The one-dimensional soft-Coulomb model of [Be–H–H]²⁺

Four electrons on a continuous line repel by w(r) = 1/√(r² + 2.25), in atomic units. Fixed nuclei of charges 4, 1 and 1 at x = −2, 0.5 and 2 attract each with v(x) = −4/√((x + 2)² + 2.25) − 1/√((x − 0.5)² + 2.25) − 1/√((x − 2)² + 2.25). E is the lowest singlet, and E′ the lowest triplet. Nuclear repulsion is not included.

Bounds, including those on v and orbital energies, are rounded outwards (lower ones down, upper ones up). Gaps come from the printed numbers.

Cutting the line at ±13 with Neumann conditions can only lower E, and v ≥ −0.501 outside. With one, two, three or four electrons out there, their repulsion dropped and the rest bounded as below, the energy is at least −6.645 − 0.501 = −7.146, −5.159 − 2 × 0.501 = −6.161, −2.850 − 3 × 0.501 = −4.353 or −4 × 0.501 = −2.004. So a lower bound for |x| < 13 holds on the whole line, up to −7.146.

At the nuclei, v(−2) = −8/3 − 1/√8.5 − 1/√18.25 = −3.244, v(0.5) = −4/√8.5 − 2/3 − 1/√4.5 = −2.510 and v(2) = −4/√18.25 − 1/√4.5 − 2/3 = −2.074. Inside the cuts, orbitals 1 to 4 have energies of at least −2.850, −2.265, −1.847, −1.474. Dropping w gives E ≥ −2 × 2.850 − 2 × 2.265 = −10.230.

A preliminary trial state gives E ≤ −7.7. Bazley's inequality w ≥ P[P(w + c)⁻¹P]⁻¹P − c holds for any projection P and shift c > 0. If P keeps the orbital products with energy under the cutoff −7.7 + 6c, all others stay at or above −7.7, and a finite matrix gives the bound. Projected singly, the pairs in the orbitals (1,1,2,2), even or odd under exchange, would trade means for harmonic means:
pair | number | ⟨w⟩ | 1/⟨1/(w + 0.02)⟩ − 0.02
(1,1) even | 1 | 0.551 | 0.526
(1,2) odd | 3 | 0.445 − 0.056 ≈ 0.389 | 0.360
(1,2) even | 1 | 0.445 + 0.056 ≈ 0.501 | 0.459
(2,2) even | 1 | 0.447 | 0.384
First order is about −10.230 + 0.551 + 3 × 0.389 + 0.501 + 0.447 ≈ −7.564. The cutoff −7.58 keeps 64 singlets and gives −7.715. The best trial state's main configurations in the first eight orbitals have these uncertified weights.
orbitals | energy | in that matrix's lowest state | in the best trial state
(1,1,2,2) | −2 × 2.850 − 2 × 2.265 = −10.230 | 0.7832 | 0.7805
(1,1,2,4) | −2 × 2.850 − 2.265 − 1.474 = −9.439 | 0.0956 | 0.0966
(1,1,2,3) | −2 × 2.850 − 2.265 − 1.847 = −9.812 | 0.0748 | 0.0752
(1,2,2,3) | −2.850 − 2 × 2.265 − 1.847 = −9.227 | 0.0345 | 0.0348
(1,1,3,3) | −2 × 2.850 − 2 × 1.847 = −9.394 | 0.0059 | 0.0059
(1,2,3,3) | −2.850 − 2.265 − 2 × 1.847 = −8.809 | 0.0019 | 0.0021
(1,1,3,4) | −2 × 2.850 − 1.847 − 1.474 = −9.021 | 0.0010 | 0.0011
all others | – | 0.0031 | 0.0038

Rayleigh–Ritz with walls at ±13 gives upper bounds, and gaps are relative to w's effect, 2.52.
c | cutoff | Neumann states | lower | upper | gap | time
0.02 | −7.58 | 64 | −7.7144 | −7.7082 | 0.25% | 60 ms
0.15 | −6.8 | 174 | −7.7108 | −7.7088 | 0.079% | 90 ms
0.3 | −5.9 | 449 | −7.70965 | −7.70900 | 0.026% | 0.18 s
0.5 | −4.7 | 1297 | −7.70926 | −7.70906 | 0.0079% | 0.95 s
So −7.70926 ≤ E ≤ −7.70906. Removing electrons in turn (the least spin is lowest, by Lieb–Mattis) leaves [Be–H–H]³⁺ in [−6.64412, −6.64395], costing 1.06494 to 1.06531, then [Be–H–H]⁴⁺ in [−5.15836, −5.15835], costing 1.48559 to 1.48577, then [Be–H–H]⁵⁺ in [−2.84946, −2.84945], costing 2.30889 to 2.30891.

The same method encloses the other state.
state | bound without w (inside the cuts) | main orbitals and weight | lower | upper | minus E
lowest triplet | −9.812 | (1,1,2,3), 81% | −7.48499 | −7.48419 | [0.22407, 0.22507]

Moving the three nuclei gives:
spacings | nuclear repulsion | that plus E | E′ − E
1.5, 0.5 | w(0.5) + 4w(1.5) + 4w(2) = 4.1181 | [−4.37091, −4.36998] | [0.34235, 0.34448]
2, 1 | w(1) + 4w(2) + 4w(3) = 3.3473 | [−4.74934, −4.74858] | [0.29422, 0.29587]
2.5, 1.5 | w(1.5) + 4w(2.5) + 4w(4) = 2.779722 | [−4.92954, −4.92933] | [0.22407, 0.22507]
3, 2 | w(2) + 4w(3) + 4w(5) = 2.3588 | [−5.00610, −5.00549] | [0.15372, 0.15593]
4, 3 | w(3) + 4w(4) + 4w(7) = 1.7932 | [−5.0338, −5.0324] | [0.0599, 0.0629]
The total falls at each step outwards.